Limits on short-range order in an alloy on the ABC-stacked triangular lattice

The infinite ABC-stacked triangular lattice consists of the integer points (x, y, z) with x − y ≡ z mod 3, with metric R² = x² + xy + y² + 4z². A fraction θ of the sites hold solute atoms (n = 1), and the rest host atoms (n = 0). Each symmetry class of pairs has a mean P = ⟨nᵢnⱼ⟩ and a Warren–Cowley parameter α = (P − θ²)/(θ − θ²).

class | R² | example | pairs per site
1 | 3 | (0,0,0) to (1,1,0) | 3
2 | 5 | (0,0,0) to (1,0,1) | 3
4 | 9 | (0,0,0) to (3,0,0) | 3
5 | 11 | (0,0,0) to (2,1,1) | 6

Bound α₅ from both sides, over all arrangements with (θ, α₁, α₂, α₄) = (1/5, −0.2, 0.05, −0.25), (1/4, −0.1, 0.1, 0.05), (1/5, −0.05, −0.25, −0.15), (1/2, −0.3, 0.2, 0.15) or (1/4, −0.3, −0.25, −0.15).

An inequality that holds in every state of a small cluster can be averaged over all the cluster's symmetry images. That makes it a linear constraint on the moments (θ, P₁, P₂, P₄, P₅) in any configuration, periodic or not. Below, a, b, c, … are the values on a cluster's sites, in order, and brackets give the classes of their pairs. Coexisting domains of periodic structures attain any weighted mean of their moments.

For (1/5, −0.2, 0.05, −0.25), P = (1 + 4α)/25.
Trivially P₁ ≥ 0, so α₁ ≥ −1/4. Let I be solute atoms only where x + 5y − z ≡ 0 mod 18 (6-site cell, space group P-1), with moments (1/6, 0, 1/18, 0, 0). Let II be solute atoms only where y ≡ 0 mod 3 (3-site cell, space group C2/m), with moments (1/3, 0, 1/9, 1/3, 1/9). The mixture (4/5) I + (1/5) II attains it.
On the pair a (0,0,0), b (1,1,0) [in class 1], L₁ = ⟨b(1−a)⟩ = θ − P₁ ≥ 0.
P₁ = θ − L₁ ≤ 1/5, so α₁ ≤ 1. Let III be the pure host, with moments (0, 0, 0, 0, 0). Let IV be the pure solute, with moments (1, 1, 1, 1, 1). The mixture (4/5) III + (1/5) IV attains it.

Now fix α₁ = −0.2, so that P₁ = 1/125.
Trivially P₂ ≥ 0, so α₂ ≥ −1/4. Let V be solute atoms only where y + 2z ≡ 0 mod 4 (4-site cell, space group C2/m), with moments (1/4, 0, 0, 1/12, 1/12). Let VI be solute atoms only where 3x − 2y + z ≡ 0, 1 mod 7 (7-site cell, space group C2/m), with moments (2/7, 4/21, 0, 2/21, 0). The mixture (103/500) III + (94/125) V + (21/500) VI attains it.
On the tetrahedron a (2,−1,0), b (0,0,0), c (1,1,0), d (1,0,1) [ab, ac, bc in class 1; ad, bd, cd in 2], the integer N = a+b+c−d has ⟨N⟩ = 2θ and ⟨N²⟩ = 4θ + 6P₁ − 6P₂, so N(N−1) ≥ 0 gives L₂ = θ + 3P₁ − 3P₂ ≥ 0.
P₂ = (θ + 3P₁ − L₂)/3 ≤ 28/375, so α₂ ≤ 13/60. Let VII be solute atoms only where x + z ≡ 0 mod 2 (2-site cell, space group C2/m), with moments (1/2, 1/6, 1/3, 1/6, 1/3). The mixture (53/125) III + (66/125) II + (6/125) VII attains it.

Now fix α₂ = 0.05, so that P₁ = 1/125 and P₂ = 6/125.
Trivially P₄ ≥ 0, so α₄ ≥ −1/4. Let VIII be solute atoms only at (0,0,0), with periods (2,0,−1), (2,−2,1), (0,2,1) (4-site cell, space group R-3m), with moments (1/4, 0, 0, 0, 0). Let IX be solute atoms only at (0,0,0), with periods (1,0,1), (3,−2,−1), (1,2,−1) (4-site cell, space group C2/m), with moments (1/4, 0, 1/12, 0, 1/12). Let X be solute atoms only at (0,0,0), (−1,2,0), (1,4,0), (−1,1,1), (−1,0,2), (0,1,2), (1,5,2), with periods (3,3,0), (−3,6,0), (0,0,3) (27-site cell, space group P-3m1), with moments (7/27, 2/27, 4/27, 0, 0). The mixture (51/250) III + (38/125) VIII + (48/125) IX + (27/250) X attains it.
On (0,0,0), (3,0,0) [in class 4], L₃ = ⟨b(1−a)⟩ = θ − P₄ ≥ 0.
P₄ = θ − L₃ ≤ 1/5, so α₄ ≤ 1. Let XI be solute atoms only where 2x + z ≡ 0 mod 6 (6-site cell, space group C2/m), with moments (1/6, 0, 0, 1/6, 0). Let XII be solute atoms only where z ≡ 0 mod 2 (2-site cell, space group R-3m), with moments (1/2, 1/2, 0, 1/2, 0). The mixture (33/125) III + (36/125) XI + (54/125) II + (2/125) XII attains it.

Now fix α₄ = −0.25, so that P₁ = 1/125, P₂ = 6/125 and P₄ = 0.
Trivially P₅ ≥ 0, so α₅ ≥ −1/4. The mixture (3/250) III + (72/125) I + (38/125) VIII + (27/250) X attains it.
On the tetrahedron a (0,0,0), b (1,1,0), c (−1,2,0), d (0,−1,1) [ab, ac, bc in 1; ad in 2; bd, cd in 5], N = a+b+c−d has ⟨N⟩ = 2θ and ⟨N²⟩ = 4θ + 6P₁ − 2P₂ − 4P₅, so N(N−1) ≥ 0 gives L₄ = θ + 3P₁ − P₂ − 2P₅ ≥ 0.
P₅ = (θ + 3P₁ − P₂ − L₄)/2 ≤ 11/125, so α₅ ≤ 3/10. Let XIII be solute atoms only where 7x + 2y − z ≡ 0 mod 18 (6-site cell, space group P-1), with moments (1/6, 0, 0, 0, 1/12). Let XIV be solute atoms only where 2x − 3y + z ≡ 0, 2, 4 mod 12 (12-site cell, space group C2/m), with moments (1/4, 1/36, 1/18, 0, 5/36). The mixture (17/125) III + (24/125) XIII + (48/125) IX + (36/125) XIV attains it. These bounds on α₅ span 44% of a lone pair's range, −1/4 to 1.

For (1/4, −0.1, 0.1, 0.05), P = (1 + 3α)/16, so P₁ = 7/160, P₂ = 13/160 and P₄ = 23/320.
Trivially P₅ ≥ 0, so α₅ ≥ −1/3. Let XV be solute atoms only where y ≡ 0 mod 4 (4-site cell, space group P2/m), with moments (1/4, 0, 1/12, 1/12, 0). The mixture (117/800) XI + (137/1200) VIII + (71/200) XV + (279/800) X + (43/1200) XII attains it.
On (0,0,0), (−1,2,0), (2,1,1) [ab in 1; ac, bc in 5], (a+b−c)(a+b−c−1) ≥ 0 gives L₅ = θ + P₁ − 2P₅ ≥ 0.
P₅ = (θ + P₁ − L₅)/2 ≤ 47/320, so α₅ ≤ 9/20. Let XVI be solute atoms only where y + 2z ≡ 0, 1 mod 4 (4-site cell, space group C2/c), with moments (1/2, 1/6, 1/6, 1/3, 1/3). The mixture (19/256) III + (393/640) XIII + (63/1280) II + (9/128) XVI + (123/640) VII only reaches 209/480. These bounds on α₅ span 59% of a lone pair's range, −1/3 to 1.

For (1/5, −0.05, −0.25, −0.15), P = (1 + 4α)/25, so P₁ = 4/125, P₂ = 0 and P₄ = 2/125.
Trivially P₅ ≥ 0, so α₅ ≥ −1/4. The mixture (28/125) III + (76/125) VIII + (21/125) VI attains it.
On the tetrahedron a (0,0,0), b (0,3,0), c (1,0,1), d (−1,1,1) [cd in 1; ac, ad in 2; ab in 4; bc, bd in 5], N = a−b+c+d has ⟨N⟩ = 2θ and ⟨N²⟩ = 4θ + 2P₁ + 4P₂ − 2P₄ − 4P₅, so N(N−1) ≥ 0 gives L₆ = θ + P₁ + 2P₂ − P₄ − 2P₅ ≥ 0.
P₅ = (θ + P₁ + 2P₂ − P₄ − L₆)/2 ≤ 27/250, so α₅ ≤ 17/40. Let XVII be solute atoms only where 4x + 2y − z ≡ 0 mod 9 (3-site cell, space group C2/m), with moments (1/3, 1/9, 0, 0, 2/9). The mixture (11/125) III + (66/125) XIII + (12/125) XI + (36/125) XVII attains it. These bounds on α₅ span 54% of a lone pair's range, −1/4 to 1.

For (1/2, −0.3, 0.2, 0.15), P = (1 + α)/4, so P₁ = 7/40, P₂ = 3/10 and P₄ = 23/80.
On the sites of L₅, (a+b+c−1)(a+b+c−2) ≥ 0 gives L₇ = 1 − 3θ + P₁ + 2P₅ ≥ 0.
P₅ = (3θ + L₇ − 1 − P₁)/2 ≥ 13/80, so α₅ ≥ −7/20. Let XVIII be solute atoms only where y ≡ 0 mod 2 (2-site cell, space group P2/m), with moments (1/2, 1/6, 1/6, 1/6, 1/6). Let XIX be solute atoms only where y ≡ 0, 1 mod 4 (4-site cell, space group P2/c), with moments (1/2, 1/6, 1/3, 1/3, 1/6). Let XX be solute atoms only where 4x + 2y − z ≡ 0, 3, 6 mod 18 (6-site cell, space group C2/m), with moments (1/2, 5/18, 1/3, 1/6, 1/9). The mixture (1/5) XVIII + (29/40) XIX + (3/40) XX attains it.
On a (2,−1,0), b (0,0,0), c (2,2,0), d (0,3,0), e (1,0,1), f (−1,1,1), g (0,2,1), add these lines, whose means follow the arrows:
  3d + 2a + c → 6θ
  2(ef + eg + fg) + ab + cd → 8P₁
  be − ae − 2dg → −2P₂
  −(ac + bd) → −2P₄
  −ce − 2(af + ag + df) − 3de → −10P₅
  ad − bc → 0, in a further class 6, with R² = 12
Over 2⁷ states the least sum is 0, so L₈ = 3θ + 4P₁ − P₂ − P₄ − 5P₅ ≥ 0.
P₅ = (3θ + 4P₁ − P₂ − P₄ − L₈)/5 ≤ 129/400, so α₅ ≤ 29/100. Let XXI be host atoms only where y ≡ 0 mod 3 (3-site cell, space group C2/m), with moments (2/3, 1/3, 4/9, 2/3, 4/9). The mixture (1/40) III + (39/400) II + (27/200) XVI + (57/100) VII + (69/400) XXI attains it. These bounds on α₅ span 32% of a lone pair's range, −1 to 1.

For (1/4, −0.3, −0.25, −0.15), P = (1 + 3α)/16, so P₁ = 1/160, P₂ = 1/64 and P₄ = 11/320.
Trivially P₅ ≥ 0, so α₅ ≥ −1/3. Let XXII be solute atoms only where 2x + z ≡ 0, 2 mod 6 (6-site cell, space group C2/m), with moments (1/3, 1/6, 0, 1/3, 0). The mixture (3/80) XI + (59/80) VIII + (3/16) XV + (3/80) XXII attains it.
On a cluster of 16 sites, optimized weights (not listed), checked on all 2¹⁶ states, give L₉ = 6 − 24θ + 71P₁ + 22P₂ + 22P₄ − 22P₅ ≥ 0.
P₅ = (6 − 24θ + 71P₁ + 22P₂ + 22P₄ − L₉)/22 ≤ 247/3520, so α₅ ≤ 9/220. The mixture (13/40) VIII + (33/80) V + (3/80) IX + (9/40) XIV only reaches 1/30. These bounds on α₅ span 28% of a lone pair's range, −1/3 to 1.

The searches whose results were kept took 2 s.